The ground-state spin of spins 1 and 3/2 on a polyhedron of 4 triangles and 3 quadrilaterals

Sites 1, 3…7 have spin s = 3/2; site 2 has spin s = 1. H = Σ J Sᵢ·Sⱼ over 12 bonds:
J = 3 on 1–4, 1–7, 3–4, 3–5, 4–5, 4–7, 5–6, 5–7, 6–7
J = −1 on 1–2, 2–3, 2–6
Without diagonalizing, which total spin from 0 to 10 has the least energy E(S)? M is the total Sᶻ.

Bounds are rounded outwards (lower ones down, upper ones up). Differences and the percentage come from the printed bounds.

Lieb–Mattis fails on the loop 1–4–7–1, with its 3 antiferromagnetic bonds. A best collinear state turns 4, 5 down and frustrates 1–7, 4–5, 6–7, for an energy −65.25 + 2×20.25 = −24.75 and |M| = 4. Others tie with it at |M| = 1.

S(A) sums the spins on the sites A, and a ⊗ b → c gives the sizes of two spins and of their sum. In a coupled state Sᵢ acts as gᵢS(A) (projection theorem), with g = 1 at first. Joining A to B adds the energy K times the product S(A)·S(B), where K = Σ J gᵢgⱼ over the bonds between them:
  Align S(1,5) to 3: g = 1/2.
  Align S(3,7) to 3: g = 1/2.
  Align S(4,6) to 3: g = 1/2.
  S(1,5) with S(4,6), 3 ⊗ 3 → 3: product (12 − 12 − 12)/2 = −6, K = 3×3×(1/2)×(1/2) = 2.25, energy −13.5; g scales by 1/2 and 1/2.
  S(1,4,5,6) with S(3,7), 3 ⊗ 3 → 0: product (0 − 12 − 12)/2 = −12, K = 6×3×(1/4)×(1/2) = 2.25, energy −27.
So min E ≤ −13.5 − 27 = −40.5, with S = 1 carried by S₂. A matrix-product state certifies E(2) ≤ −43.343. Any sector with a lower bound above that is out.

Split H − 9.45M into solvable pieces, whose minima add up to a lower bound. M′ is a piece's own M:
  −S₁·S₂ is least at 3/2 ⊗ 1 → 5/2: −1.5; likewise S₂·S₃ and S₂·S₆
  0.9 S₄·S(1,3) − 3.15M′ is least at 3/2 ⊗ 3 → 5/2: 0.9×(−3.5) − 3.15×(5/2) = −11.025; likewise S₅·S(3,6) and S₇·S(1,6)
  1.05 S(1,4,7)² − 3.15M′ is least at spin 1/2: 1.05×0.75 − 3.15×(1/2) = −0.7875; likewise S(3,4,5)² and S(5,6,7)²
  0.45 S(4,5,7)² is least at spin 1/2: 0.45×0.75 = 0.3375
Bonds in several pieces get their full J: 2.1 + 0.9 = 3 on 1–4, 4–5 (and bonds equivalent by symmetry). The pieces' fields total 3×3.15 = 9.45 on 1, 3…7; 0 on 2. The field missing on single spins costs at most 9.45×1 = 9.45. Subtract the squares' s(s+1) terms, 40.5. The sum is −3×1.5 − 3×11.025 − 3×0.7875 + 0.3375 − 9.45 − 40.5 = −89.55, so at M = S, E(S) ≥ −89.55 + 9.45S. That reaches −43.343 at S ≈ 4.89, and excludes S ≥ 5.

A moment bound minimizes ⟨H⟩ requiring only ⟨O†O⟩ ≥ 0 for spin polynomials O of a given degree (at degree 3, scalars and vectors on connected sites), and that S² acts as S(S+1) in the moments used. Optimality adds two facts about a sector's lowest state: ⟨[H, Sᵢ·Sⱼ×Sₖ]⟩ = 0, and ⟨[O, [H, O]]⟩ ≥ 0 for O = Σ c Sᵢ·Sⱼ. Certified bounds on E(S) (costs are for S = 2), with a dash where one wasn't run:
S | multiplets | degree 1 (6 moments, <0.1 s) ≥ | degree 2 (56, <0.1 s) ≥ | + optimality (56, 0.1 s) ≥ | + degree 3 (296, 0.4 s) ≥ | trial ≤
0 | 90 | −47.611 | −39.377 | – | – | –
1 | 244 | −51.626 | −42.958 | −42.754 | −42.060 | −41.707
2 | 330 | −54.375 | −45.592 | −45.262 | −44.095 | −43.343
3 | 336 | −55.649 | −44.577 | −44.272 | −43.238 | −42.512
4 | 280 | −53.974 | −40.111 | – | – | –
The spins not listed are already excluded.

Degree 1 removes none; degree 2 removes S = 0, 1 and 4; optimality removes none; degree 3 removes S = 3. E(2) is enclosed to 0.752 (1.7% of 43.343). So the ground state has S = 2, and not the collinear 1 or 4. The lowest level of another spin lies between −43.238 + 43.343 = 0.105 and −42.512 + 44.095 = 1.583 higher. In H − hM, no higher spin crosses before h = 0.105.

Uncertified mean ⟨Sᶻᵢ⟩ at M = S = 2 in the last relaxation (trial state in brackets): 0.79 (0.79) on {1,3,6}, 0.96 (0.96) on {2}, −0.45 (−0.44) on {4,5,7}. Over all sites they add up to M, apart from rounding.